Foreseeing from small pieces where a 2-RDM bound needs help: one C=C bond and one C–S σ bond of ethenethiol with its H4–C1–C2–S dihedral at 0°

Ethenethiol (C₂H₄S, SMILES C=CS, with its heavy atoms numbered from the left), with its H4–C1–C2–S dihedral at 0°. Bond lengths in Å: C1–C2 1.32; C2–S 1.75. We keep 6 electrons in 6 localized RHF/def2-SVP orbitals, and freeze the other 26. Filled in the mean field: 1 = σ(C1–C2), 2 = σ(C2–S), 3 = π(C1–C2). Empty: 4 = π*(C1–C2), 5 = σ*(C2–S), 6 = σ*(C1–C2).

H = Σ h_pq E_pq + ½ Σ (pq|rs)(E_pq E_rs − δ_qr E_ps), where E_pq = a_p†a_q + b_p†b_q, and a and b annihilate up and down electrons. Our bounds are for this finite model, defined by these rounded integrals, with h_pq = h_qp, (pq|rs) = (qp|rs) = (rs|pq) and all others zero. Repulsion integrals under 8 were replaced by their mean field. All energies are in millihartree.
h11 = −3414, h22 = −2848, h33 = −2511, h44 = −2281, h55 = −2013, h66 = −2068, h12 = −115, h15 = −9, h16 = 145, h25 = −419, h26 = 65, h34 = 202, h56 = 54
(11|11) = 770, (11|22) = 390, (11|33) = 521, (11|44) = 514, (11|55) = 398, (11|66) = 687, (22|22) = 643, (22|33) = 348, (22|44) = 380, (22|55) = 546, (22|66) = 395, (33|33) = 454, (33|44) = 459, (33|55) = 342, (33|66) = 501, (44|44) = 491, (44|55) = 377, (44|66) = 521, (55|55) = 520, (55|66) = 404, (66|66) = 671
(12|12) = 13, (13|13) = 68, (14|14) = 24, (15|15) = 19, (16|16) = 142, (23|23) = 14, (24|24) = 17, (25|25) = 128, (26|26) = 16, (34|34) = 133, (35|35) = 11, (36|36) = 29, (45|45) = 19, (46|46) = 41, (56|56) = 22
(11|15) = −20, (11|25) = 115, (11|26) = −25, (11|34) = −8, (22|12) = 20, (22|15) = 27, (22|16) = −77, (22|25) = 46, (22|34) = −100, (33|15) = −8, (33|25) = 84, (33|26) = −13, (44|16) = −8, (44|25) = 96, (44|26) = −9, (44|34) = −10, (55|12) = 13, (55|15) = 17, (55|16) = −83, (55|25) = 54, (55|34) = −98, (66|15) = −17, (66|25) = 119, (66|26) = −17
(12|15) = 14, (12|16) = −11, (12|25) = 10, (12|26) = −9, (12|34) = −9, (12|56) = −12, (13|23) = 10, (13|24) = −15, (13|45) = −13, (13|46) = 48, (14|23) = −8, (14|36) = 26, (15|26) = −10, (15|56) = −16, (16|25) = −40, (16|26) = −9, (16|34) = 105, (16|56) = −11, (23|24) = −15, (23|35) = 10, (23|45) = −15, (24|35) = −12, (24|45) = 17, (24|46) = −11, (25|34) = −41, (26|34) = −10, (26|56) = 16, (34|56) = −11, (35|45) = −13, (45|46) = −10

We want to raise a lower bound on the energy E of the lowest singlet. In a large molecule, trying every condition would be too slow. Can small pieces of it, as in the method of increments, tell us which to add? The variational 2-RDM (two-electron reduced density matrix) lower bound, or bootstrap, is a semidefinite program. Its unknowns are the one- and two-body moments (expectation values), and it minimizes ⟨H⟩ under conditions that the true state meets. The moments that it finds, the minimizer, need not be those of any state. They can be taken real, and averaged over spin rotations and the changes of orbitals' signs that leave H unchanged. We start with the sum rules ⟨N⟩ = 6, ⟨E_pq N⟩ = 6⟨E_pq⟩ and ⟨S²⟩ = 0, and with ⟨O†O⟩ ≥ 0 for every O that removes two electrons (the P condition), adds two (Q) or moves one (G). At each step we try several further conditions, and keep the cheapest that gains at least nine tenths as much as the best.

For orbital 1, say, α1 = a1†a1, β1 = b1†b1, α1′ = 1 − α1, n1 = E11, m1 = 2 − n1, S1 is its spin, and z1, s1 and d1 project on zero, single and double occupation. A configuration lists the number of electrons in each orbital. The upper bound comes from a trial state, here the lowest singlet eigenvector, at −10895.331. Its main configurations, with their weights rounded down, are 222000 95.2%, 220200 2.7%, 121101 0.73%, 202020 0.62%, 022002 0.23%, 211110 0.20%. Numbers are computed in floating point unless they are called proved. Proved bounds are rounded outwards. Unproved energies and gains can be off by 1 in their last digit, as we round them so that they add up. Working uses the printed numbers, an expectation value given without working uses the unrounded moments, and a 0 may be a small number rounded.

We group each empty orbital with the filled one with which it has the largest exchange integral (pq|pq), which gives {1,6}, {2,5} and {3,4}. A piece is a few of these groups, with the other orbitals frozen at their mean-field occupations. P, Q and G are exact for two electrons or two holes, so the error starts with pairs of groups. We compare them with the lowest singlet of each such piece that has two to four empty orbitals.
piece | filled orbitals | largest integral that excites both | gap
{1,2,5,6} | σ(C1–C2) and σ(C2–S) | (16|25) = −40 | 0.535
{1,3,4,6} | σ(C1–C2) and π(C1–C2) | (16|34) = 105 | 0.917
{2,3,4,5} | σ(C2–S) and π(C1–C2) | (25|34) = −41 | 1.291
If these errors simply added, the whole bound's would be 2.743.

Step 1. P, Q and G give −10898.949, which leaves a gap of 3.618. We show a few of the moments, rounded, in units of 10⁻⁴. We mostly pick ones that differ a lot from the trial state's, or that a test below depends on.
moment | meaning | trial state | minimizer
d5 | σ*(C2–S) doubly occupied | 66 | 84
z2 | σ(C2–S) empty | 66 | 82
m1n5 | holes in σ(C1–C2) times electrons in σ*(C2–S) | 12 | 73
n4n5 | electrons in π*(C1–C2) times electrons in σ*(C2–S) | 32 | 101
S4·S5 | spin correlation of π*(C1–C2) and σ*(C2–S) | −13 | −20
E43² | a pair from π(C1–C2) to π*(C1–C2) | −3266 | −3414
E32E54 | electrons from σ(C2–S) to π(C1–C2) and from π*(C1–C2) to σ*(C2–S) | 231 | 330
Against the trial state, the minimizer changes the terms of H that move no electrons by +4.95. Among the others, it saves most on moving a pair from π(C1–C2) to π*(C1–C2) (−1.97), then a pair from σ(C2–S) to σ*(C2–S) (−1.70), then two electrons from σ(C1–C2) and π(C1–C2) to π*(C1–C2) and σ*(C1–C2) (−1.58).
With K = n4 + n5 + n6 electrons excited, ⟨K(K − 1)⟩/⟨K⟩ would be 1 for double excitations alone. It is 1.05 in the trial state and 1.33 in the minimizer, whose excitations come in larger bunches.

To find the numbered tests, we scan thousands of simple inequalities at the minimizer, and pick a few that it breaks, favouring short ones with a large estimated gain.

(1) The spin of π*(C1–C2) can couple to σ*(C2–S) only while that holds one electron, and S4·S5 is −¾ in a singlet and ¼ in a triplet. So S4·S5 ≥ −¾ s5.
⟨¾ s5 + S4·S5⟩ = ¾(15) + (−20) = −8.75, which is impossible. The trial state gives 7.1.

Erdahl's T2 condition is ⟨O†O + OO†⟩ ≥ 0 for any sum O of products of a creator followed by two annihilators. The three-body terms cancel.
(2) This tests the amplitude for moving two electrons from σ(C2–S) and π*(C1–C2) to π(C1–C2) and σ*(C2–S) with the T2 operators u = b2†a2a5, v = b2†a3a4 and w = b3†a2a4, writing (u,v) for ⟨u†v + vu†⟩.
(u,u) = ⟨α2β2′α5 + α2′β2α5′⟩ = ⟨α2′ − α2′β2′ − α2′α5 + β2′α5⟩ = 90 − 82 − 89 + 85 = 4
(v,v) = ⟨β2′α3α4 + β2α3′α4′⟩ = ⟨α3′ − β2′α3′ + β2′α4 − α3′α4⟩ = 360 − 29 + 29 − 348 = 12
(w,w) = ⟨α2β3′α4 + α2′β3α4′⟩ = ⟨α2′ − α2′β3′ − α2′α4 + β3′α4⟩ = 90 − 29 − 23 + 323 = 361
(u,v) = ⟨a2†a5†a4a3⟩ = −1
(u,w) = ⟨−a5†b3†b2a4⟩ = −75
(v,w) = ⟨−a3†b3†b2a2⟩ = −26
For O = 5u + v + w, (O,O) = 25(4) + 12 + 361 + 10(−1) + 10(−75) + 2(−26) = −339, which is impossible. The trial state gives 103.

T1 is like T2, but for products of three annihilators. Braces limit O to some orbitals. Doublet or quartet limits O to that spin. We can ask that a few orbitals have a positive reduced density matrix, with only the electron numbers and spins that the other orbitals can complete. Its higher moments are new unknowns, shared with any other condition on those orbitals.
A condition's cost is its number of Lagrange multipliers: one for an equation or inequality, and r(r + 1)/2 for each spin block with r rows, which makes 2034 for P, Q and G. Its gain is the rise in the bound when we add it and solve again. Its gain in its piece is defined in the same way, for the piece made of its own orbitals, with the conditions kept so far that lie there.
condition | cost | gain in its piece | gain
T1 on {1,2,5,6} | 220 | 0.521 | 0.734
T1 on {1,3,4,6} | 220 | 0.701 | 0.545
quartet T2 on {1,3,4,6} | 300 | 0.701 | 0.606
quartet T2 on {2,3,4,5} | 300 | 1.237 | 1.107
density matrix of {1,2,5,6} | 860 | 0.535 | 1.536
density matrix of {2,3,4,5} | 860 | 1.291 | 1.255
We keep the density matrix of {1,2,5,6}, and the gap falls to 2.082.

Step 2. The unit is now 10⁻⁵.
moment | meaning | trial state | minimizer
m2m3 | holes in σ(C2–S) times holes in π(C1–C2) | 333 | 1068
m2n4 | holes in σ(C2–S) times electrons in π*(C1–C2) | 365 | 1068
m3n4 | holes in π(C1–C2) times electrons in π*(C1–C2) | 12077 | 13369
S3·S6 | spin correlation of π(C1–C2) and σ*(C1–C2) | 186 | 281
E43² | a pair from π(C1–C2) to π*(C1–C2) | −32657 | −33971
⟨K(K − 1)⟩/⟨K⟩ is 1.29, against 1.05 in the trial state.

The negative eigenvalues of the whole T1 matrix, over spin orbitals, add up to −4121 in those units, with most weight on products of the orbitals 245 (16%), 136 (14%), 346 (10%) and 134 (9%). Those of T2 add up to −20099, led by 4†34 (6%), 3†34 (6%), 3†25 (5%) and 4†16 (4%).

(3) This tests the amplitude for moving two electrons from σ(C2–S) and π*(C1–C2) to π(C1–C2) and σ*(C2–S) with the T2 operators u = b2†a2a5, v = b2†a3a4 and w = b3†a2a4.
(u,u) = ⟨α2β2′α5 + α2′β2α5′⟩ = ⟨α2′ − α2′β2′ − α2′α5 + β2′α5⟩ = 869 − 754 − 840 + 767 = 42
(v,v) = ⟨β2′α3α4 + β2α3′α4′⟩ = ⟨α3′ − β2′α3′ + β2′α4 − α3′α4⟩ = 3488 − 303 + 295 − 3452 = 28
(w,w) = ⟨α2β3′α4 + α2′β3α4′⟩ = ⟨α2′ − α2′β3′ − α2′α4 + β3′α4⟩ = 869 − 303 − 239 + 3232 = 3559
(u,v) = ⟨a2†a5†a4a3⟩ = −2
(u,w) = ⟨−a5†b3†b2a4⟩ = −561
(v,w) = ⟨−a3†b3†b2a2⟩ = −355
For O = 5u + 3v + w, (O,O) = 25(42) + 9(28) + 3559 + 30(−2) + 10(−561) + 6(−355) = −2939, which is impossible. The trial state gives 1423.

(4) W = S1·S6 − 3 S3·S6 vanishes unless σ*(C1–C2) has an unpaired electron. If only orbital 1 has one too, W ≥ −¾, and if only 3 has, W ≥ −¾. If both have, W is −½ in the quartet and ½ ± ½√13 in the doublets. So, rounding down, W ≥ −(11/8) s6.
⟨(11/8) s6 + S1·S6 − 3 S3·S6⟩ = (11/8)(708) + (−412) − 3(281) = −281.5, which is impossible. The trial state gives 140.

T2′ extends T2 by letting each of its two squares add its own single annihilators, on any of the same orbitals, to O.
condition | cost | gain in its piece | gain
quartet T2 on {1,2,5,6} | 300 | 0.000 | 0.000
quartet T2 on {1,3,4,6} | 300 | 0.701 | 0.264
quartet T2 on {2,3,4,5} | 300 | 1.237 | 0.500
density matrix of {2,3,4,5} | 860 | 1.291 | 0.725
T2′ on {1,2,5,6} | 2928 | 0.000 | 0.000
T2′ on {1,3,4,6} | 2928 | 0.916 | 0.493
T2′ on {2,3,4,5} | 2928 | 1.282 | 0.638
We keep the density matrix of {2,3,4,5}, and the gap falls to 1.357.

Step 3. The unit is now 10⁻⁴.
moment | meaning | trial state | minimizer
n4 | electrons in π*(C1–C2) | 657 | 695
z1 | σ(C1–C2) empty | 28 | 34
m3n4 | holes in π(C1–C2) times electrons in π*(C1–C2) | 1208 | 1303
S1·S4 | spin correlation of σ(C1–C2) and π*(C1–C2) | 18 | 22
E43² | a pair from π(C1–C2) to π*(C1–C2) | −3266 | −3379

(5) The spin of π*(C1–C2) can couple to σ(C1–C2) only while that holds one electron. So S1·S4 ≤ ¼ s1.
⟨¼ s1 − S1·S4⟩ = ¼(77) − 22 = −2.75, which is impossible. The trial state gives 2.1.

condition | cost | gain in its piece | gain
quartet T2 on {1,2,5,6} | 300 | 0.000 | 0.000
density matrix of {1,3,4,6} | 860 | 0.917 | 0.651
T2′ on {1,3,4,6} | 2928 | 0.916 | 0.442
T2′ on {2,3,4,5} | 2928 | 0.000 | 0.000
The last addition has cut the gain of T2′ on {2,3,4,5} from 0.638 to 0.000. We keep the density matrix of {1,3,4,6}, and the gap falls to 0.706.

In one more step we solve with 4 conditions, but find none that narrows the gap, so we stop.

At two of the three steps, a condition with the largest gain in its piece also gained most in the whole. These three additions cost 2580. Leaving out each addition in turn would lose 1.220, 0.734 and 0.651. For comparison, P, Q and G would leave 0.793 with all of T1 at a cost of 2695, or 0.089 with all of T2′ at a cost of 30201.

For the conditions that we kept, the Lagrange multipliers write H as a constant plus terms with nonnegative expectation values (a sum-of-squares certificate, too long to print). Rounding them and the trial state, checking in exact arithmetic and rounding the result outwards proves −10896.038 ≤ E ≤ −10895.331.
Evaluating the certificate in the trial state shows where the remaining gap is, rounded so as to add up: 0.026 in P, 0.043 in Q, 0.490 in G, 0.031 in the density matrix of {1,2,5,6}, 0.036 in the density matrix of {2,3,4,5} and 0.080 in the density matrix of {1,3,4,6}.